Ising model on the breathing kagome lattice, with J₁, J₂ and J₃

The infinite breathing kagome lattice has sites (0,0), (2,0), (0,2), repeated with periods (5,0) and (0,5), with metric R² = x² + xy + y². Each site has a spin σ = ±1, and H = Σ J σᵢσⱼ, counting each pair once, with couplings labelled by symmetry class.

class | R² | example | pairs per site
1 | 4 | (0,0) to (2,0) | 1
2 | 9 | (−3,0) to (0,0) | 1
3 | 19 | (−3,0) to (0,2) | 2

Bound the ground-state energy per site, E₀, for (J₁, J₂, J₃) = (2, 1, 1), (1, 1, −1), (3, −2, 1) and (−3, −1, 1).

With spatial averages C = ⟨σᵢσⱼ⟩, the energy per site is E = J₁C₁ + J₂C₂ + 2J₃C₃. An inequality that holds in every state of a small cluster can be averaged over all the cluster's symmetry images. That makes it a linear constraint on these moments in any configuration, periodic or not. Below, a, b, c, … are the values on a cluster's sites, in order, and brackets give the classes of their pairs. Each step adds a constraint that the last optimum violates, and minimizes E again. The steps were picked from a wider search, with the final certificate known.

For (2, 1, 1), E = 2C₁ + C₂ + 2C₃. Term by term, E ≥ −5 at the moments (C₁, C₂, C₃) = (−1, −1, −1).
On the equilateral triangle a (5,0), b (0,2), c (2,5) [all pairs in class 3], ⟨(a+b+c)²⟩ = 3 + 6C₃ ≥ 1, as the sum is odd, so L₁ = 1 + 3C₃ ≥ 0. It was −2 at the last optimum; now linear programming gives E ≥ −11/3 at (−1, −1, −1/3).
On the equilateral triangle a (0,0), b (2,0), c (0,2) [all pairs in class 1], (a+b+c)² ≥ 1 gives L₂ = 1 + 3C₁ ≥ 0. It was −2; now E ≥ −7/3 at (−1/3, −1, −1/3).
On (0,−3), (−3,0), (0,0) [all pairs in class 2], (a+b+c)² ≥ 1 gives L₃ = 1 + 3C₂ ≥ 0. It was −2; now E ≥ −5/3 at (−1/3, −1/3, −1/3).
The certificate is E + 5/3 = (2/3)L₁ + (2/3)L₂ + (1/3)L₃, in which no term is negative. From above, a search of periodic cells suggests σ = −1 only where x ≡ 2 mod 5 (3-site cell). Per cell 2 of 3, 2 of 3 and 4 of 6 pairs are antiparallel, which matches the optimum, so E₀ = −5/3.
Relative to the ordering energy (a uniformly random configuration’s energy minus this one’s), 5/3, the gap went 200%, 120%, 40%, 0, and dropping one constraint reopens it to 80% (L₁), 80% (L₂) or 40% (L₃). In this structure (0,0) and its periodic copies can each change at no cost, and no two share a term, so the residual entropy is at least (1/3) ln 2 per site.

For (1, 1, −1), E = C₁ + C₂ − 2C₃. With L₁ to L₃, E ≥ −8/3 at (−1/3, −1/3, 1).
The certificate is E + 8/3 = (1/3)L₂ + (1/3)L₃ + 2(1 − C₃). Take σ = −1 only where x − y ≡ 0, 7, 8 mod 15 (9-site cell). Per cell 6 of 9, 6 of 9 and 0 of 18 pairs are antiparallel, which matches the optimum, so E₀ = −8/3.
Relative to the ordering energy, 8/3, dropping one constraint reopens the gap to 25% (L₂) or 25% (L₃). For general couplings the multipliers are J₁/3 on L₂, J₂/3 on L₃ and −2J₃ on (1 − C₃). Varying J₃ alone, the proof holds for J₃ ≤ 0. Above 0 the structure is beaten by σ = −1 only where x ≡ 2 mod 5 (3-site cell), with moments (−1/3, −1/3, −1/3).

For (3, −2, 1), E = 3C₁ − 2C₂ + 2C₃. With L₁ to L₃, E ≥ −11/3 at (−1/3, 1, −1/3).
The certificate is E + 11/3 = (2/3)L₁ + L₂ + 2(1 − C₂). Take σ = −1 only where y ≡ 0, 7 mod 10 (6-site cell). Per cell 4 of 6, 0 of 6 and 8 of 12 pairs are antiparallel, which matches the optimum, so E₀ = −11/3.
Relative to the ordering energy, 11/3, dropping one constraint reopens the gap to 36% (L₁) or 55% (L₂). The simpler choice of σ = −1 only where x ≡ 2 mod 5 (3-site cell) has moments (−1/3, −1/3, −1/3), so the certificate's nonzero term is 1 − C₂ = 4/3, and it lies 2·(4/3) = 8/3 above the lower bound.

For (−3, −1, 1), E = −3C₁ − C₂ + 2C₃. With L₁ to L₃, E ≥ −14/3 at (1, 1, −1/3).
On (−3,0), (0,0), (0,2) [bc in class 1; ab in 2; ac in 3], (a−b+c)² ≥ 1 gives L₄ = 1 − C₁ − C₂ + C₃ ≥ 0. It was −4/3; now E ≥ −10/3 at (1, −1/3, −1/3).
The certificate is E + 10/3 = (1/3)L₁ + L₄ + 2(1 − C₁). Take σ = −1 only where y ≡ 0 mod 2 (6-site cell). Per cell 0 of 6, 4 of 6 and 8 of 12 pairs are antiparallel, which matches the optimum, so E₀ = −10/3.
Relative to the ordering energy, 10/3, the gap went 40%, 0, and dropping one constraint reopens it to 40% (L₄). Dropping just L₁ costs nothing. As C₂ = −1/3 + (1/3)L₁ − L₄ + (1 − C₁), any configuration within ε of E₀ has −1/3 − ε ≤ C₂ ≤ −1/3 + ε.

The searches whose results were kept took under 0.01 s, with candidate clusters and inequalities already listed.